Free energy of the Ising antiferromagnet in a field on the martini lattice with two types of bond

The infinite martini lattice has sites A, B, C and D in each cell (x,y). With a bare letter meaning cell 0, the bonds of type 1 are the translates of A–B, A–C, A–D(0,−1), B–C and B–D(−1,0); those of type 2 are the translates of C–D. Each site has a spin + or −, and δᵢⱼ is 1 for equal spins and 0 otherwise, while uᵢ is 1 for + and 0 for −. The Boltzmann weight has a factor (1/2)^δᵢⱼ for each bond of type 1, (3/4)^δᵢⱼ for each bond of type 2 and 5^uᵢ for each site. Up to a shift of the energy's zero, that is H = −ΣJσᵢσⱼ − hΣσᵢ with βJ₁ = −0.347, βJ₂ = −0.144 and βh = 0.805. Z sums these weights on a box of N sites with free boundaries. Bound p = lim (ln Z)/N, which is −βf per site.

Bounds are rounded outwards (lower ones down, upper ones up). Gaps and percentages come from the printed numbers.

Give the states +, − independent probabilities (2/3, 1/3) on A and B; (8/11, 3/11) on C and D. By Gibbs–Bogoliubov, p is at least any state's entropy plus its mean log weight, here 0.6112 + 0.7146 ln(1/2) + 0.1508 ln(3/4) + (23/33) ln 5, so p ≥ 1.1942.

Order the sites by y, then x, then letter, and write the weight as a product of one factor W per site, which depends on that site and on a few earlier ones, its shield. Summing over the last site turns its W into a number R(shield), and so on backwards, so each site multiplies Z by between min R and max R. Moving a positive factor from some sites in one W to their translates in another leaves p unchanged, and can make R more even. Each site is numbered 0, and its shield 1, 2, … is the first k of its list, but always includes those before the semicolon, with which it interacts.
A: D(0,−1); D(−1,0), D(1,−1), D(2,−1), D(3,−1)
B: A, D(−1,0); D(1,−1), D(2,−1), D(3,−1)
C: B, A; D(1,−1), D(−1,0), D(2,−1)
D: C; D(1,−1), D(−1,0), D(2,−1), D(3,−1)

With nothing moved, only the sites that interact with site 0 matter.
A: W = (1/2)^δ₀₁ · 5^u₀, so R(+) = 5/2 + 1 = 7/2, R(−) = 5 + 1/2 = 11/2.
B: W = (1/2)^(δ₀₁ + δ₀₂) · 5^u₀, so R(++) = 5/4 + 1 = 9/4, R(+−) = R(−+) = 5/2 + 1/2 = 3, R(−−) = 5 + 1/4 = 21/4.
C: W = (1/2)^(δ₀₁ + δ₀₂) · 5^u₀, so R(++) = 5/4 + 1 = 9/4, R(+−) = R(−+) = 5/2 + 1/2 = 3, R(−−) = 5 + 1/4 = 21/4.
D: W = (3/4)^δ₀₁ · 5^u₀, so R(+) = 15/4 + 1 = 19/4, R(−) = 5 + 3/4 = 23/4.
Hence 7/2 × 9/4 × 9/4 × 19/4 ≤ e^(4p) ≤ 11/2 × 21/4 × 21/4 × 23/4, and 1.108 ≤ p ≤ 1.693.

At k = 1, move factors from 1,2 of C to 0,1 of B; 1 of A to 0 of D; 1 of B to 0 of A; 2 of B to 0 of D; 2 of C to 0 of A; 1 of C to 0 of B and 1 of D to 0 of C.
A: W = (1/2)^δ₀₁ · 5^u₀ · (35/26)^u₁ · (13/17)^u₀ · (31/46)^u₀, so R(+) = 1.734 + 1.346 = 3.080, R(−) = 2.577 + 0.500 = 3.077.
B: W = (1/2)^(δ₀₁ + δ₀₂) · 5^u₀ · (22/19)^δ₀₁ · (17/13)^u₁ · (17/12)^u₂ · (31/46)^u₀, so R(++) = 1.807 + 1.853 = 3.660, R(+−) = 2.551 + 0.654 = 3.205, R(−+) = 2.387 + 0.820 = 3.207, R(−−) = 3.370 + 0.289 = 3.659.
C: W = (1/2)^(δ₀₁ + δ₀₂) · 5^u₀ · (19/22)^δ₁₂ · (46/31)^(u₁ + u₂) · (22/25)^u₀, so R(++) = 2.0918 + 1.9016 ≈ 3.993, R(+−) = R(−+) = 3.2645 + 0.7419 ≈ 4.006, R(−−) = 3.800 + 0.216 = 4.016.
D: W = (3/4)^δ₀₁ · 5^u₀ · (26/35)^u₀ · (12/17)^u₀ · (25/22)^u₁, so R(+) = 2.235 + 1.136 = 3.371, R(−) = 2.622 + 0.750 = 3.372.
Hence, rounding outwards, 3.076 × 3.204 × 3.993 × 3.370 ≤ e^(4p) ≤ 3.081 × 3.660 × 4.016 × 3.372, and 1.221 ≤ p ≤ 1.258.

At k = 2, move factors from 1,2 of B to 0,2 of A; 1,2 of C to 0,1 of B; 1 of A to 0 of D; 1 of B to 0 of A; 2 of B to 0 of D; 2 of C to 0 of A; 1 of C to 0 of B and 1 of D to 0 of C.
A: W = (1/2)^δ₀₁ · 5^u₀ · (81/71)^δ₀₂ · (65/49)^u₁ · (13/17)^u₀ · (35/52)^u₀, so R(++) = 1.947 + 1.327 = 3.274, R(+−) = 1.707 + 1.513 = 3.220, R(−+) = 2.936 + 0.500 = 3.436, R(−−) = 2.574 + 0.570 = 3.144.
B: W = (1/2)^(δ₀₁ + δ₀₂) · 5^u₀ · (71/81)^δ₁₂ · (22/19)^δ₀₁ · (17/13)^u₁ · (17/12)^u₂ · (35/52)^u₀, so R(++) = 1.582 + 1.624 = 3.206, R(+−) = 2.548 + 0.654 = 3.202, R(−+) = 2.384 + 0.820 = 3.204, R(−−) = 2.950 + 0.254 = 3.204.
C: W = (1/2)^(δ₀₁ + δ₀₂) · 5^u₀ · (19/22)^δ₁₂ · (52/35)^(u₁ + u₂) · (29/33)^u₀, so R(++) = 2.094 + 1.906 = 4.000, R(+−) = R(−+) = 3.264 + 0.743 = 4.007, R(−−) = 3.795 + 0.216 = 4.011.
D: W = (3/4)^δ₀₁ · 5^u₀ · (49/65)^u₀ · (12/17)^u₀ · (33/29)^u₁, so R(++) = R(+−) = 2.271 + 1.138 = 3.409, R(−+) = R(−−) = 2.661 + 0.750 = 3.411.
Hence, rounding outwards, 3.143 × 3.201 × 4.000 × 3.408 ≤ e^(4p) ≤ 3.436 × 3.206 × 4.011 × 3.411, and 1.230 ≤ p ≤ 1.254.

Next, arbitrary moved factors are optimized for each side separately, the lower one by a local search. The upper bound is then the Markov entropy decomposition, which replaces the entropy per site by that of a site given its shield. Gaps are relative to Δ = p − 1.0287, the gain over uniformly random states, which is 0.213 at the midpoint of the best bounds.
k | shield states | p ≥ | p ≤ | gap/Δ | time
1 | 12 | 1.234 | 1.256 | 10% | 0.2 s
2 | 16 | 1.24172 | 1.24232 | 0.28% | 0.2 s
3 | 32 | 1.241890 | 1.241924 | 0.016% | 0.2 s
4 | 64 | 1.2418990 | 1.2419026 | 0.0017% | 0.2 s
5 | 128 | 1.24190138 | 1.24190158 | 9.4×10⁻⁵% | 0.3 s

The Bethe approximation, 1.2467, lies 2.3% of Δ above the best upper bound. At k = 5, the upper bound is 1.693 with nothing moved, 1.2786 with one-site factors, 1.2419207 with pairs, 1.24190159 with triples, no better with four-site factors and 1.24190158 with all.

The local distribution that attains the k = 5 upper bound has, uncertified, ⟨δᵢⱼ⟩ = 0.461 on type 1, ⟨δᵢⱼ⟩ = 0.539 on type 2 and ⟨uᵢ⟩ = 0.681, against 0.572, 0.603 and 0.697 in the product state. With the weight 5^(uᵢ) changed to w^(uᵢ), w = 2500/501 gives p ≤ 1.24054062 and w = 501/100 gives p ≤ 1.24326299. As p is convex in ln w, with slope ⟨uᵢ⟩, chords to p ≥ 1.24190138 prove 0.68106 ≤ ⟨uᵢ⟩ ≤ 0.68149, averaged over sites.